Temple and Schur bounds for Fe₃ as a sulfide-bridged triangle

All 3 sites are Fe²⁺ (s = 2). H = Σ J Sᵢ·Sⱼ over 3 bonds (model values, cm⁻¹):
J = 150 on 2–3
J = 130 on 1–2
J = 120 on 1–3
Bound E(S), the lowest energy of total spin S, and find the ground state's spin.

Bounds are rounded outwards (lower ones down, upper ones up), and the terms of Schur's sum are rounded up. Errors and differences come from the printed numbers.

With S(…) summing spins, H is H₀ = 150 S₂·S₃ + 120 S₁·S(2,3) plus V = 10 S₁·S₂. If S(2,3) has spin a, H₀ has Kambe's levels ε = 15 a(a+1) + 60 S(S+1) − 1260. Also 10 S₁·S₂ ≥ −10×2×(2 + 1) = −60.

By Weyl, a sector's nth level is at least its nth ε − 60; ρ is this bound for n = 2. Its first Kambe state has ⟨H⟩ = η ≥ E, where each bond of V adds J × projection factors × the dot product of the groups it joins. V's squared elements w to other states follow from 6j symbols, and only nonzero ones are listed. Temple gives E ≥ η − Σw/(ρ − η) if η < ρ. The Schur complement gives E ≥ L if L < ρ and Σ w/(ε − 60 − L) ≤ η − L.

S = 1, 3 multiplets: a = 1 at ε = −1110, 2 at −1050, 3 at −960.
  η = −1110 + 10×(1/2)×(−3) = −1125, and ρ = −1110.
  To a = 2 at −1050: w = 10²×63/20 = 315
  Temple: E ≥ −1125 − 315/15 ≥ −1146.00.
  Schur: L = −1136.77 works, as 315/26.77 ≤ 11.767 ≤ 11.77.

S = 0, 1 multiplet: a = 2 at ε = −1170.
  η = −1170 + 10×(1/2)×(−6) = −1200, which is E.

Diagonalization certifies −1130.775 ≤ E(1) ≤ −1130.774. Errors from that upper end, relative to η − E ≈ −1125 + 1130.774 = 5.774, with Schur and Ritz keeping the lowest Kambe states exactly:
  Weyl: ≥ −1170 (679%)
  Temple: ≥ −1146.00 (264%)
  1 state: ≥ −1136.77 (104%), ≤ −1125 (100%)
  2 states: ≥ −1130.796 (0.38%), ≤ −1130.65 (2.1%)

For other spins Weyl gives E(2) ≥ −960 from a = 0, E(3) ≥ −570 from a = 1, E(4) ≥ −30 from a = 2, and no less for the rest. So S = 0 is lowest, by between −1130.775 + 1200 = 69.225 and −1130.774 + 1200 = 69.226 cm⁻¹.